Moment hierarchy for the spin-1 Heisenberg model on a 2/5-depleted body-centred cubic lattice, J = (1, 1)

Spins 1 sit on an infinite body-centred cubic lattice with 2/5 of its sites removed. Its 3D cell has three sites (A1, A2, B), and A2(0,−1,0) is A2 shifted by (0,−1,0) cells. Each cell's five bonds form two symmetry classes:
class 1, J₁ = 1: A1–A2, A1–A2(0,−1,0), A1–A2(−1,−1,0) (making sheets)
class 2, J₂ = 1: A1–B(0,0,1), A2–B (making three-site paths)
H = Σ J Sᵢ·Sⱼ counts each bond once, with ħ = 1. Bound the ground-state energy per site, e.

Bounds and proved ranges are rounded outwards (lower ends down, upper ends up). Gaps and percentages come from the printed numbers.

Let c₁, c₂ be the means of ⟨S·S⟩ over each class. Then e = c₁ + (2/3)c₂. Squares give a first bound. Their four-spin terms cancel by S×S = iS, and an unbonded pair is given its extreme S·S.
Let S be A1's spin, and L₁ the sum over A2, A2(0,−1,0), A2(−1,−1,0) and L₂ the spin of B(0,0,1). For U = −3.5 S − 0.6 L₁ − L₂ + iS×(0.6 L₁ + L₂) and V = 3.5 + S·(0.6 L₁ + L₂),
  0 ≤ U†·U + V² = 36.75 + 11.52 S·L₁ + 18S·L₂ + 1.08 L₁² + 3.6 L₁·L₂ + 3L₂².
On average S·L₁ = 3c₁, S·L₂ = c₂, L₁² ≤ 12, L₁·L₂ ≤ 3 and L₂² = 2, so 34.56 c₁ + 18c₂ ≥ −66.51.
Let S be B's spin, and L₂ the sum over A1(0,0,−1), A2. For U = −3S − L₂ + iS×L₂ and V = 3 + S·L₂,
  0 ≤ U†·U + V² = 27 + 15S·L₂ + 3L₂².
On average S·L₂ = 2c₂ and L₂² ≤ 6, so 30c₂ ≥ −45.
Multiplying by 0.02894 and 0.004861 and adding gives e ≥ −2.14355 + R, with the remainder R = −0.00017 c₁ − 0.00009 c₂ (rounded away from zero). Since c₁ ≤ 1 and c₂ ≤ 1, R ≥ −0.00026. So e ≥ −2.1439.

Any state bounds e from above. These repeat a unit along the given cell vectors, perhaps with commuting or disjoint gates on top, so that interval arithmetic can evaluate them on the infinite lattice.
optimized unit | repeated by | e ≤
six unentangled spins | (1,0,0) (0,1,2) (0,1,0) | −1.6666
six spins with 10 commuting gates exp(−iθSᶻSᶻ), one a bond, in local axes | (1,0,0) (0,1,2) (0,1,0) | −1.9202
one 10-site and one 2-site cluster | (1,2,0) (1,0,0) (0,1,2) | −1.8288
one 9-site, one 8-site and one 7-site cluster joined by eight 3-site gates | (2,2,0) (1,1,2) (1,−1,0) | −1.9184

The matrix ⟨P†Q⟩ over any list of operators is positive semidefinite in every state. A ground state averaged over symmetries keeps its energy, so entries can be equated under translations and 12 point operations, and many vanish or coincide by spin symmetries and time reversal. Optimizing over the remaining entries, or moments, is a semidefinite program, whose dual certificate is verified in interval arithmetic. Lists are centred on A1 and B, with 1 included, and reach is the sum of an operator's sites' distances from the centre, in bonds. For example, with A1, A2, B(0,0,1) as sites 0 to 2, the matrix's real part, summed over components, includes
P \ Q | S₀ | S₁ | S₂ | iS₀×S₁ | iS₀×S₂
S₀ | 2 | c₁ | c₂ | −c₁ | −c₂
S₁ | c₁ | 2 | ⟨S₁·S₂⟩ | c₁ | 0
S₂ | c₂ | ⟨S₁·S₂⟩ | 2 | 0 | c₂
iS₀×S₁ | −c₁ | c₁ | 0 | 4 − c₁ − ⟨(S₀·S₁)²⟩ | 2⟨S₁·S₂⟩ − Re⟨(S₀·S₁)(S₀·S₂)⟩
iS₀×S₂ | −c₂ | 0 | c₂ | 2⟨S₁·S₂⟩ − Re⟨(S₀·S₁)(S₀·S₂)⟩ | 4 − c₂ − ⟨(S₀·S₂)²⟩

rung | operators added (how many at each centre) | moments | e ≥ | relative gap to −1.9202 | uncertified c₁, c₂ | seconds
1 | Sᵢ to reach 1 (5+3) | 5 | −3.3334 | 74% | −2.00, −2.00 | <0.1
2 | Sᵢ to reach 5 (126+111) | 180 | −3.3334 | 74% | −2.00, −2.00 | 0.3
3 | Sᵢ·Sⱼ on bonds to reach 5 (38+26) | 245 | −3.3334 | 74% | −2.00, −2.00 | 0.3
4 | Sᵢ×Sⱼ on bonds to reach 5 (38+26) | 365 | −2.0426 | 6.4% | −1.16, −1.32 | 0.8
5 | rank-2 SᵢSⱼ on bonds to reach 5 (38+26) | 365 | −2.0426 | 6.4% | −1.16, −1.32 | 0.9
6 | products of spins two steps apart to reach 2 (48+21) | 603 | −2.0024 | 4.3% | −1.12, −1.32 | 1
7 | three-spin products to reach 3 (64+28) | 1271 | −1.9912 | 3.7% | −1.12, −1.31 | 3
8 | Sᵢ to reach 6 (204+183); Sᵢ·Sⱼ on bonds to reach 9 (158+134); Sᵢ×Sⱼ on bonds to reach 9 (158+134); rank-2 SᵢSⱼ on bonds to reach 9 (158+134); products of spins two steps apart to reach 4 (156+93); three-spin products to reach 5 (100+52) | 4272 | −1.9834 | 3.3% | −1.12, −1.30 | 52
Rank 2 is the symmetric traceless part of the tensor product, and pairs two steps apart get all three products. Three-spin products live on connected triples, as Sᵢ(Sⱼ·Sₖ) and Sᵢ·(Sⱼ×Sₖ). The levels of a two-arm star require c₁ + c₂ ≥ −3, but rungs 1, 2 and 3 have −4.00, −4.00 and −4.00. Rung 4 has −2.48.

Starting from rung 7's −1.9912, each group of operators is either dropped or extended by one shell, and the extensions' gains were used to choose rung 8:
operators | e ≥ if dropped | next reach (how many) | moments | e ≥ if extended
Sᵢ | −2.0542 | 6 (204+183) | 1719 | −1.9895
Sᵢ·Sⱼ on bonds | −1.9975 | 7 (86+68) | 1438 | −1.9912
Sᵢ×Sⱼ on bonds | −2.0410 | 7 (86+68) | 1599 | −1.9881
rank-2 SᵢSⱼ on bonds | −1.9912 | 7 (86+68) | 1766 | −1.9912
products of spins two steps apart | −2.0031 | 4 (156+93) | 1873 | −1.9891
three-spin products | −2.0024 | 5 (100+52) | 1674 | −1.9900
Dropping Sᵢ costs most, 0.063 or 89% of that rung's gap. Of the extensions that were run, that of Sᵢ×Sⱼ on bonds gains most, 0.0031 or 4.4% of that rung's gap.

Rung 8 raises the −2.1439 worked out above to −1.9834, with a separate certificate that isn't printed. So −1.9834 ≤ e ≤ −1.9202, which is 0.2536 to 0.3168 below the unentangled state's −1.6666. Quantum Monte Carlo on 1152 sites at temperature 1/20 gives an uncertified −1.9607 ± 0.0005, 36% of the way from the lower bound to the upper. Minimizing and maximizing a mean under rung 7 and e ≤ −1.9202 bounds it too.
symmetry-averaged mean | rung 8, uncertified | best trial state | proved range
c₁ | −1.117 | −1.101 | −1.218 to −0.945
c₂ | −1.300 | −1.230 | −1.462 to −1.054
S·S on A1–B (2 steps) | 0.869 | not run | 0.624 to 0.977
S·S on A1–A1(1,0,0) (2 steps) | 0.822 | not run | 0.520 to 0.966
S·S on A1–A1(0,0,1) (3 steps) | −0.797 | not run | −1.038 to −0.278 (valid, but the solve stopped short)
S·S on A1–A2(1,0,0) (3 steps) | −0.803 | not run | −1.097 to −0.330
S·S on A1–A2(0,−1,−1) (4 steps) | 0.785 | not run | not run

At other values of the spin S, rung 7 and a state with commuting gates, its repeating unit and angles chosen afresh for each row, give these bounds, beside the rung's uncertified means, all divided by S²:
S | e/S² ≥ | e/S² ≤ | relative gap | c₁ | c₂ | S·S on A1–B
1/2 | −2.3748 | −2.1054 | 13% | −1.23 | −1.72 | 0.75
3/2 | −1.8750 | −1.8318 | 2.4% | −1.08 | −1.19 | 0.92
2 | −1.8198 | −1.7891 | 1.7% | −1.06 | −1.14 | 0.94
5/2 | −1.7877 | −1.7639 | 1.3% | −1.05 | −1.11 | 0.95
3 | −1.7667 | −1.7473 | 1.1% | −1.04 | −1.09 | 0.96